Moment hierarchy for the spin-1/2 Heisenberg model on the bond-decorated body-centred cubic lattice

Spins 1/2 sit on the infinite body-centred cubic lattice with an extra site on every bond. Its 3D cell has five sites (A, B1 to B4), and B1(0,0,−1) is B1 shifted by (0,0,−1) cells. Each cell's eight bonds are equivalent, with J = 1: A–B1, A–B1(0,0,−1), A–B2, A–B2(1,0,0), A–B3, A–B3(−1,−1,−1), A–B4, A–B4(0,1,0).
H = Σ J Sᵢ·Sⱼ counts each bond once, with ħ = 1. Bound the ground-state energy per site, e.

Bounds and proved ranges are rounded outwards (lower ends down, upper ends up), and a tiny safety margin can shift even round values. Gaps and percentages come from the printed numbers.

Let c be the mean of ⟨S·S⟩ over the bonds. Then e = 1.6 c. Squares give a first bound. Their four-spin terms cancel by S×S = iS, and an unbonded pair is given its extreme S·S.
Let S be A's spin, and L the sum over B1, B1(0,0,−1), B2, B2(1,0,0), B3, B3(−1,−1,−1), B4, B4(0,1,0). For U = −5S − 0.5 L + iS×L and V = 2.5 + S·L,
  0 ≤ U†·U + V² = 25 + 18S·L + L².
On average S·L = 8c and L² ≤ 20, so 144c ≥ −45.
Multiplying by 1/90 gives e ≥ −0.5000.

Any state bounds e from above. These repeat a unit along the given cell vectors, perhaps with commuting or disjoint gates on top, so that interval arithmetic can evaluate them on the infinite lattice.
optimized unit | repeated by | e ≤
five unentangled spins | (1,0,0) (0,1,0) (0,0,1) | −0.4 + 10⁻⁶
five spins with 8 commuting gates exp(−iθSᶻSᶻ), one a bond, in local axes | (1,0,0) (0,1,0) (0,0,1) | −0.4878
one 15-site cluster | (1,1,−1) (1,0,1) (0,1,1) | −0.4548
one 10-site cluster joined by two 4-site gates | (1,1,2) (1,0,0) (0,1,0) | −0.4852

The matrix ⟨P†Q⟩ over any list of operators is positive semidefinite in every state. A ground state averaged over symmetries keeps its energy, so entries can be equated under translations and 48 point operations, and many vanish or coincide by spin symmetries and time reversal. Optimizing over the remaining entries, or moments, is a semidefinite program, whose dual certificate is verified in interval arithmetic. Lists are centred on A and B1, with 1 included, and reach is the sum of an operator's sites' distances from the centre, in bonds. For example, with A, B1, B2 as sites 0 to 2, the matrix's real part, summed over components, includes
P \ Q | S₀ | S₁ | S₂ | iS₀×S₁ | iS₀×S₂
S₀ | 3/4 | c | c | −c | −c
S₁ | c | 3/4 | ⟨S₁·S₂⟩ | c | 0
S₂ | c | ⟨S₁·S₂⟩ | 3/4 | 0 | c
iS₀×S₁ | −c | c | 0 | 3/8 − (1/2)c | (1/2)⟨S₁·S₂⟩
iS₀×S₂ | −c | 0 | c | (1/2)⟨S₁·S₂⟩ | 3/8 − (1/2)c

rung | operators added (how many at each centre) | moments | e ≥ | relative gap to −0.4878 | seconds
1 | Sᵢ to reach 1 (9+3) | 5 | −1.2001 | 146% | <0.1
2 | Sᵢ to reach 3 (73+31) | 48 | −1.2001 | 146% | <0.1
3 | Sᵢ·Sⱼ on bonds to reach 7 (128+128) | 173 | −0.7447 | 53% | 0.6
4 | Sᵢ×Sⱼ on bonds to reach 5 (72+30) | 283 | −0.5499 | 13% | 0.9
5 | rank-2 SᵢSⱼ on bonds to reach 7 (128+128) | 423 | −0.5499 | 13% | 2
6 | products of spins two steps apart to reach 2 (108+45) | 955 | −0.4945 | 1.4% | 3
7 | three-spin products to reach 2 (112+4) | 1045 | −0.4934 | 1.1% | 5
8 | Sᵢ·Sⱼ on bonds to reach 9 (280+202); Sᵢ×Sⱼ on bonds to reach 9 (280+202); rank-2 SᵢSⱼ on bonds to reach 9 (280+202); three-spin products to reach 5 (144+228) | 2971 | −0.4924 | 0.94% | 41
Rank 2 is the symmetric traceless part of the tensor product, and pairs two steps apart get all three products. Three-spin products live on connected triples, as Sᵢ(Sⱼ·Sₖ) and Sᵢ·(Sⱼ×Sₖ). The levels of an eight-arm star require 8c ≥ −2.5, but rungs 1, 2, 3, 4 and 5 have −6.001, −6.001, −3.724, −2.750 and −2.750. Rung 6 has −2.473.

Starting from rung 7's −0.4934, each group of operators is either dropped or extended by one shell, and the extensions' gains were used to choose rung 8:
operators | e ≥ if dropped | next reach (how many) | moments | e ≥ if extended
Sᵢ | −0.4962 | 4 (99+117) | 1194 | −0.4933
Sᵢ·Sⱼ on bonds | −0.4934 | 9 (280+202) | 1292 | −0.4934
Sᵢ×Sⱼ on bonds | −0.4985 | 7 (128+128) | 1045 | −0.4932
rank-2 SᵢSⱼ on bonds | −0.4934 | 9 (280+202) | 1776 | −0.4934
products of spins two steps apart | −0.4950 | 4 (276+213) | 1959 | −0.4931
three-spin products | −0.4945 | 3 (144+60) | 1116 | −0.4927
Dropping Sᵢ×Sⱼ on bonds costs most, 0.0051 or 91% of that rung's gap. Of the extensions that were run, that of three-spin products gains most, 0.0007 or 13% of that rung's gap. Adding Sᵢ·Sⱼ on bonds gained 0.4554 at first, but none of that is lost by dropping them now.

Rung 8 raises the −0.5000 worked out above to −0.4924, with a separate certificate that isn't printed. So −0.4924 ≤ e ≤ −0.4878, which is 0.0878 to 0.0924 below the unentangled state's −0.4. Quantum Monte Carlo on 1080 sites at temperature 1/40 gives an uncertified −0.4907 ± 0.0001, 37% of the way from the lower bound to the upper. Minimizing and maximizing a mean under rung 7 and e ≤ −0.4878 bounds it too.
symmetry-averaged mean | rung 8, uncertified | proved range
S·S on A–A(1,0,0) (2 steps) | 0.178 | 0.130 to 0.217
S·S on A–B1(1,0,0) (3 steps) | −0.198 | −0.240 to −0.143
S·S on A–B1(−1,0,0) (3 steps) | −0.198 | −0.246 to −0.147
S·S on A–A(1,1,0) (4 steps) | 0.168 | 0.066 to 0.248
S·S on A–A(1,−1,0) (4 steps) | 0.168 | ≥ 0.072

At other values of the spin S, rung 7 and a state with commuting gates, its repeating unit and angles chosen afresh for each row, give these bounds, beside the rung's uncertified means, all divided by S²:
S | e/S² ≥ | e/S² ≤ | relative gap | c | S·S on A–A(1,0,0)
1 | −1.7840 | −1.7678 | 0.92% | −1.11 | 0.85
3/2 | −1.7217 | −1.7101 | 0.68% | −1.08 | 0.89
2 | −1.6909 | −1.6819 | 0.54% | −1.06 | 0.92
5/2 | −1.6725 | −1.6652 | 0.44% | −1.05 | 0.93
3 | −1.6603 | −1.6542 | 0.37% | −1.04 | 0.94